A moment bootstrap for the Hubbard model on the trimerized chain at n = 1/2

Spin-½ electrons move on an infinite one-dimensional lattice with sites A, B and C in each cell. Each cell's bonds, with the far end's cell offset in brackets, are of two types:
  α (in trimers): A–B, B–C, with t = 1
  β (between trimers): C–A(1), with t = 0.7
Each site has two bonds.

  H = −Σ_bonds t T_ij + Σ_sites U d_i,

with T_ij = Σ_σ (c†_iσ c_jσ + h.c.), n_i = n_i↑ + n_i↓ and d_i = n_i↑ n_i↓. Here U = 4. There are n = 1/2 electrons per site, or 3/2 per cell, and e is the ground-state energy per site. Which families of operators raise the lower bound on e most?

Bounds on e are rounded outwards (lower ones down, upper ones up), and a tiny safety margin can shift even round values. Gaps and percentages come from the rounded bounds.

For any operators O_a, the matrix ⟨O_a† O_b⟩ is positive semidefinite. The expectation values (moments) of a ground state averaged over the symmetries of H obey this. So the least energy of all symmetric moments that do, and that have the given density, is a lower bound, which a sum of squares certifies. Sites are named by position, so B1 is site B of cell 1. The equations of motion
  [c↑(A1), H] = −0.7 c↑(C0) + 4 n↓(A1) c↑(A1) − c↑(B1),
  [c↑(B0), H] = −[c↑(A0) + c↑(C0)] + 4 n↓(B0) c↑(B0)
suggest which O to try.

Positive density matrices on single bonds, kept throughout, give e ≥ −0.90001. At that optimum the amplitudes g = ⟨c†_i↑ c_j↑⟩ around site A have Σg² = 2 × 0.250² ≈ 0.125, within Pauli's limit ⟨n↑⟩(1 − ⟨n↑⟩) = 0.250 × 0.750 ≈ 0.188. Operators are taken from windows: those of radius 0 to 6, counted in bonds, around the site B0 hold 1, 3, 5, 7, 9, 11 and 13 sites. Taking as O every c_i and c†_i in the largest window gives −0.82429. That optimum has Σg² = 0.241² + 0.195² ≈ 0.096. The site is empty, spin up, spin down or doubly occupied with probabilities 0.53425, 0.23287, 0.23287 and 0.00001, for which Cauchy–Schwarz allows 0.23287(√0.53425 + √0.00001)² ≈ 0.125. Adding b_iσ = (2n_i,−σ − 1)c_iσ gives −0.77076. With windows of radius 0, 1, 2, 3, 5 and 6 this bound is −0.90001, −0.90001, −0.78769, −0.78039, −0.77146 and −0.77076.

Upper bounds come from trial states. Uncorrelated sites, filled at random so as to minimize just the on-site terms, have energy 0. A Hartree–Fock state in a quadrupled cell (local spins up to 0.19, hardly any net spin) gives e ≤ −0.60546. Matrix-product states of bond dimension 16, 40 and 100 give e ≤ −0.67849, −0.68042 and −0.68074. A gap is the distance from a lower bound to −0.68074, relative to the energy 0.68074 gained over the uncorrelated sites.

Each round now tries every remaining family and keeps the best. One-site operators fill the window of radius 4, and the others that of radius 3, which has 6 bonds. Here a pair i, j is a bond; a triple i, j, k is any three connected sites; l is two bonds from i; ñ_i = n_i − 1; S is the spin. Adjoints and all spin components are included. The 4-site ρ is the density matrix of the sites B0 C0 A1 B1. A ground state also has ⟨[H, O]⟩ = 0, which is tried for number-conserving O of low degree whose equation needs no new moments. Trials above a size limit were skipped. Each entry is the rise of the rounded lower bound, in percent of the distance 0.09002 from −0.77076 to the upper bound, and 0 stands for anything under 0.05.
family | new moments at first | round 1 | round 2 | round 3 | round 4 | round 5 | round 6
{n_i, n_i², S_i, c†_i c_j} | 129 | 39.5 | 0.2 | 0.7 | 0 | 0.1 | not tried
{c_i c_i, c_i c_j} | 43 | 12.8 | 0 | 0.1 | 0 | 0 | not tried
ñ_i c_j | 113 | 47.1 | 2.5 | 4.8 | kept | kept | kept
S_i c_j | 134 | 63.6 | kept | kept | kept | kept | kept
c†_i c_j c_j | 112 | 1.8 | 2.7 | 2.8 | 1.6 | 1.1 | kept
S_i b_j | 134 | 47.8 | 5.8 | 3.5 | 1.5 | not tried | not tried
c†_i c_j c_k | 398 | 36.5 | 8.4 | kept | kept | kept | kept
c_i c_j c_k | 48 | 0 | 0 | 2.7 | 0.4 | 0.1 | 0.2
c_i c_l | 16 | 0 | 0 | 0.4 | 0 | 0 | 0
S_i c_l | 119 | 8.7 | 4.0 | 3.0 | 1.0 | not tried | not tried
4-site ρ | 483 | 25.5 | 5.5 | 4.1 | 1.7 | kept | kept
⟨[H, O]⟩ = 0 | 0 | 0.6 | 0.1 | 0.4 | 0.2 | 0.3 | 0.8
Once c†_i c_j c_k is in, the gain from c_i c_j c_k grows from 0% to 2.7%. Most of what ñ_i c_j offered in round 1 is also supplied by S_i c_j. Most of what S_i b_j offered in round 1 is also supplied by S_i c_j.

In the ladder each row adds to those above it. The last columns are some uncertified means at one optimum. Sums and limits use their unrounded values.
added | moments | largest matrix | seconds for this solve alone | lower bound | gap | d_i on A and C | T_ij on α | T_ij on β | S_i·S_j on α | S_i·S_j on β | Σg² | its Cauchy–Schwarz limit
bonds only | 22 | 4 | <0.1 | −0.90001 | 32% | 0.000 | 1.000 | 1.000 | 0.000 | 0.000 | 0.125 | 0.125
c_i | 42 | 13 | <0.1 | −0.82429 | 21% | 0.00001 | 0.964 | 0.779 | −0.026 | −0.013 | 0.096 | 0.125
b_i | 92 | 26 | <0.1 | −0.77076 | 13% | 0.002 | 0.945 | 0.635 | −0.039 | −0.116 | 0.081 | 0.138
S_i c_j | 226 | 38 | 0.1 | −0.71355 | 4.8% | 0.009 | 0.882 | 0.736 | −0.069 | −0.051 | 0.083 | 0.157
c†_i c_j c_k | 759 | 68 | 1 | −0.70598 | 3.7% | 0.011 | 0.880 | 0.741 | −0.078 | −0.061 | 0.083 | 0.159
ñ_i c_j | 967 | 80 | 2 | −0.70168 | 3.1% | 0.012 | 0.879 | 0.737 | −0.080 | −0.062 | 0.082 | 0.160
4-site ρ | 1359 | 80 | 5 | −0.70016 | 2.9% | 0.012 | 0.881 | 0.729 | −0.081 | −0.061 | 0.082 | 0.160
c†_i c_j c_j | 1585 | 92 | 6 | −0.69920 | 2.7% | 0.012 | 0.880 | 0.730 | −0.081 | −0.063 | 0.082 | 0.160
⟨[H, O]⟩ = 0 | 1585 | 92 | 6 | −0.69850 | 2.6% | 0.013 | 0.883 | 0.734 | −0.083 | −0.062 | 0.082 | 0.161

From the bound −0.69850 after round 6, leaving out c_i costs 0.00752; c†_i c_j c_k costs 0.00585; ñ_i c_j costs 0.00272; S_i c_j costs 0.00271; b_i costs 0.00247; c†_i c_j c_j costs 0.00135; 4-site ρ costs 0.00124; ⟨[H, O]⟩ = 0 costs 0.00070.

The gap 0.01776 of the best bound splits among the terms of H by the difference of their uncertified means:
term | coefficient per site | mean in the bound | in the best trial state | part of the gap
d_i on A and C | 8/3 | 0.01271 | 0.01398 | 0.0034
d_i on B | 4/3 | 0.02059 | 0.02299 | 0.0032
T_ij on α bonds | −2/3 | 0.88272 | 0.87613 | 0.0044
T_ij on β bonds | −7/30 | 0.73436 | 0.70536 | 0.0068

Result: −0.69850 ≤ e ≤ −0.68074, a gap of 2.6%. The best mean-field energy found, −0.60546, is too high by 0.07528 to 0.09304.